Local energies of the spin-½ Heisenberg asymmetric sawtooth chain

Each cell n ∈ ℤ has spins aₙ and bₙ of length ½ (ħ = 1), and

H = Σₙ [−aₙ·bₙ + 0.75 bₙ·aₙ₊₁ + aₙ·aₙ₊₁].

Bound the ground-state energy per cell, e, by Barta's inequality with Jastrow functions.

Bounds are rounded outwards (lower ones down, upper ones and ⟨H⟩ up), but a fraction's decimal after ≈ is rounded to the nearest. Gaps come from the printed bounds.

Turning a₁, b₁, a₃, b₃, … by π about z leaves no positive off-diagonal element. The ground state is then nonnegative, so for any ψ > 0, e is an average of the local energy Hψ/ψ per cell over configurations, and at least its minimum. A pattern lists the sites in the order a₁, b₁, a₂, … and repeats.

For ψ = 1 the local energy is 0.1875 on ↑↑, −0.5625 on ↑↓, −0.1875 on ↑↑↑↓, −1.1875 on ↑↑↓↑, −1.5625 on ↑↑↓↓ and −59/48 on ↑↑↓↑↓↓, and a search of all patterns finds nothing lower than −1.5625.

For ψ = Πₙ u^(2 aᶻₙbᶻₙ), lowering aᶻₙ and raising bᶻₙ multiplies ψ by 1; lowering bᶻₙ and raising aᶻₙ₊₁, by u^(−2aᶻₙ + 2bᶻₙ₊₁); lowering aᶻₙ and raising aᶻₙ₊₁, by u^(−2bᶻₙ + 2bᶻₙ₊₁) (with the values before the move).

pattern | local energy | at u = 4/3
↑↑ | 0.1875 | 0.1875
↑↓ | −0.1875 − 0.375u² | −0.8542
↑↑↑↓ | −0.1875 | −0.1875
↑↑↓↑ | −1.1875 | −1.1875
↑↑↓↓ | −0.6875 − 0.875u⁻² | −1.1797
↑↓↓↑ | −0.3125 − 0.5u² | −1.2014

Each piece of the local energy depends on at most four consecutive spins, so a configuration is a path through overlapping words, and the lowest is a cycle. The table shows a few, including the lowest from a search of them all, the pattern ↑↓↓↑, so e ≥ −173/144 ≈ −1.2014.

For ψ = Πₙ u^(2 aᶻₙbᶻₙ) v^(2 aᶻₙaᶻₙ₊₁) w^(2 bᶻₙaᶻₙ₊₁) t^(2 bᶻₙbᶻₙ₊₁), lowering aᶻₙ and raising bᶻₙ multiplies ψ by v^(−2aᶻₙ₋₁ − 2aᶻₙ₊₁) w^(−2bᶻₙ₋₁ + 2aᶻₙ₊₁) t^(2bᶻₙ₋₁ + 2bᶻₙ₊₁); lowering bᶻₙ and raising aᶻₙ₊₁, by u^(−2aᶻₙ + 2bᶻₙ₊₁) v^(2aᶻₙ + 2aᶻₙ₊₂) t^(−2bᶻₙ₋₁ − 2bᶻₙ₊₁); lowering aᶻₙ and raising aᶻₙ₊₁, by u^(−2bᶻₙ + 2bᶻₙ₊₁) v^(−2aᶻₙ₋₁ + 2aᶻₙ₊₂) w^(−2bᶻₙ₋₁ + 2bᶻₙ).

pattern | local energy | at u = 16/15, v = 11/14, w = 11/15, t = 11/12
↑↑ | 0.1875 | 0.1875
↑↓ | 0.3125 − 0.5v⁻²w²t⁻² − 0.375u²v⁻²t⁻² | −1.0283
↑↑↑↓ | 0.25 − 0.4375v⁻²t² | −0.3455
↑↑↓↑ | −0.25 − 0.4375v²t⁻² − 0.5v² | −0.8801
↑↑↓↓ | −0.6875 − 0.375u⁻²v²t² − 0.5u⁻²v²w² | −1.0044
↑↓↓↑ | 0.1875 − 0.5(v²w⁻²t² + u²v²w⁻²) | −0.9479
↑↑↓↑↓↑ | −19/48 − (7/24)t⁻² − (1/6)w²t⁻² − 0.125u²t⁻² | −1.0189
↑↑↑↓↓↑↓↓ | −0.125(u⁻²v⁻²w² + w⁻²t² + u²v⁻²w⁻²) − 0.09375u⁻²t² − 0.21875t² | −0.9724
↑↑↑↓↓↓↓↑ | 0.1875 − 0.25(v⁻²w⁻² + w⁻²) | −1.0304

With words of seven spins, the search finds no cycle below the pattern ↑↑↑↓↓↓↓↑, so e ≥ −1.0304.

A matrix-product state of bond dimension 32 gives e ≤ −0.9227. Each row below optimizes one factor for every product of z components of its type and of even degree. Distances count places in the order above. The factors printed above were simplified, so a row of the same type can do better. A gap is the distance to −0.9227 as a fraction of |e| ≈ 0.9227.

products | factors | e ≥ | gap | some lowest patterns | ⟨H⟩ in ψ | time
pairs, distance ≤ 1 | 2 | −1.188 | 29% | ↑↑↓↑, ↑↑↓↓, ↑↓↓↑ | −0.654 | 0.02 s
pairs, distance ≤ 2 | 4 | −1.005 | 8.9% | ↓↑, ↑↑↓↓, ↑↓↓↑↓↑ | −0.834 | 0.02 s
pairs, distance ≤ 3 | 6 | −0.990 | 7.3% | ↑↑↓↓, ↑↓↓↑, ↑↑↓↑↓↑ | −0.848 | 0.04 s
pairs, distance ≤ 4 | 8 | −0.979 | 6.1% | ↑↑↓↓, ↑↓↓↑, ↑↑↑↓↓↓↓↑ | −0.865 | 0.09 s
pairs, distance ≤ 5 | 10 | −0.975 | 5.7% | ↑↓, ↓↑, ↑↑↓↓ | −0.848 | 0.3 s
pairs, distance ≤ 6 | 12 | −0.967 | 4.8% | ↑↓, ↓↑, ↑↑↓↓ | not computed | 1 s
degree ≤ 4, distance ≤ 3 | 8 | −0.984 | 6.6% | ↑↑↓↓, ↑↓↓↑, ↑↑↓↑↓↑ | −0.857 | 0.08 s
degree ≤ 4, distance ≤ 4 | 16 | −0.963 | 4.4% | ↑↑↓↓, ↑↓↓↑, ↑↑↑↑↓↓↓↓ | −0.883 | 0.3 s

So local energies and that state give −0.963 ≤ e ≤ −0.9227. The lower bound comes from the optimized factors of the row “degree ≤ 4, distance ≤ 4”, by a separate certificate that is not printed. For comparison, locally translation-invariant density matrices on ten spins give e ≥ −0.9303 (0.9 s), a gap of 0.0076, which is 5.3 times narrower than the 0.0403 of local energies. Altogether, with those density matrices, −0.9303 ≤ e ≤ −0.9227.